The head of the 1 ← 0 band of ⁹Be¹⁴N

For the ⁴Σ⁻ state of ⁹Be¹⁴N, with electron spin ignored, let ρ = r/(1.618 Å) > 0 be the scaled bond length and z = 1 − 1/ρ. At rotational quantum number J, in cm⁻¹,

H_J = 1.174(−d²/dρ² + J(J + 1)/ρ²) + V, V = 180600z² − 158000z³ − 399000z⁴ − 623000z⁵ + 3300000z⁶.

The constant B = 1.174 belongs to the reduced mass 5.4832 u. V was fitted to CCSD(T)/def2-TZVPP energies from 1.34 to 2.15 Å (rms error 20 cm⁻¹ about its unrounded minimum) and made to keep a single well outside that range; the rounded numbers define H_J.

Its eigenvalues are E(v, J), v = 0, 1, …. The R branch has lines R(J) = E(1, J + 1) − E(0, J). Find a J at which they stop rising and turn back, and prove it. All claims are about this model, not about experiment.

Bounds, including derived ones, are rounded outwards (lower ones down, upper ones up). Widths come from the rounded bounds, not all of which are printed.

An uncertified grid solution has rotational constants B₀ = 1.16539 and B₁ = 1.14759. With m = J + 1 the lines are then near 896.37 + 2.31298m − 0.0178m², highest at J ≈ 64.0. The centrifugal term −4Dm³, with D = 1.174²/180600 = 7.63×10⁻⁶, moves this to 55.7, and the grid's own lines peak at J = 52. A proof needs opposite signs for

R(52) − R(51) = E(1, 53) − E(1, 52) − E(0, 52) + E(0, 51),
R(53) − R(52) = E(1, 54) − E(1, 53) − E(0, 53) + E(0, 52).

Upper bounds alone decide neither. Sharp lower bounds up to v = 1 need a rough one on v = 2. Sturm's theorem gives V ≥ 90900(z + 0.014)² − 37 on z < 1. This Kratzer potential has the exact levels 90900·1.014²·(1 − g/n²) − 37, with g = 90900/1.174 = 77427.5980 and n = v + ½ + √(g + (J + ½)²). Hence E(2, 51) ≥ 4634.2 (n = 285.483830), E(2, 52) ≥ 4748.4 (n = 285.667526), E(2, 53) ≥ 4864.4 (n = 285.854633) and E(2, 54) ≥ 4982.4 (n = 286.045143).

At J = 53, the 2 functions ρ^(376.6 + k) exp(−366ρ), k = 0, 1, have Ritz values θ = 3729.12, 4573.25, rounded up. The residuals (H − θᵢ)φᵢ of the Ritz vectors have the Gram matrix

G ≈ [503.7, −166.1; −166.1, 1905].

The distances to 4864.4 are d = 1135, 291.2. Lehmann's lower bounds are the eigenvalues of the matrix form of Temple's formula,

θᵢδᵢⱼ − Gᵢⱼ/√(dᵢdⱼ) ≈ [3728.68, 0.29; 0.29, 4566.70],

namely E(0, 53) ≥ 3728.67 and E(1, 53) ≥ 4566.69.

The table's first two rows take their upper bounds from ρ^376.6 to ρ^377.6, times exp(−366ρ), and each later row adds one power at either end. Widths of enclosures are relative to 2B = 2.348, the spacing of lines near the band's origin. Bounds that are not printed are kept to 7 decimals. Lehmann's times leave out optimizing the Kratzer potential and the exponents.

lower bounds | width of E(0, 53) | width of E(1, 53) | R(52) − R(51) | R(53) − R(52) | time
Kratzer | 4980% | 14100% | [−449, 449] | [−449, 449] | 200 ms
Lehmann, 2 functions | 19% | 279% | [−8, 8] | [−8, 8] | 20 ms
Lehmann, 4 functions | 0.038% | 266% | [−7, 7] | [−7, 7] | 20 ms
Lehmann, 6 functions | 0.015% | 0.61% | [0.029, 0.057] | [−0.029, 0.005] | 30 ms
Lehmann, 8 functions | 1.3×10⁻⁵% | 0.15% | [0.0402, 0.0467] | [−0.0150, −0.0075] | 30 ms
Lehmann, 10 functions | 8.5×10⁻⁶% | 0.0015% | [0.043649, 0.043713] | [−0.011042, −0.010960] | 40 ms
Lehmann, 12 functions | 4.3×10⁻⁶% | 0.00013% | [0.0436814, 0.0436872] | [−0.0110003, −0.0109931] | 50 ms

Both signs are first decided with 8 functions. The last row gives

J | E(0, J) | E(1, J + 1) | R(J)
51 | [3493.1434099, 3493.1434100] | [4455.5617092, 4455.5617117] | [962.4182992, 962.4183018]
52 | [3609.9962139, 3609.9962140] | [4572.4581972, 4572.4582003] | [962.4619832, 962.4619864]
53 | [3728.9236786, 3728.9236787] | [4691.3746648, 4691.3746687] | [962.4509861, 962.4509901]

So the R branch of ⁹Be¹⁴N turns back at J = 52, about 66.1 cm⁻¹ above the band's origin. The rigid estimate 64.0 is 12 lines too late, and the corrected one, 55.7, is 4 lines too late.

Gaps and ratios use the printed bounds unless stated. Intermediate decimals and uncertified values are each rounded from full precision, but the formula for the lines and both estimates of J use the printed constants.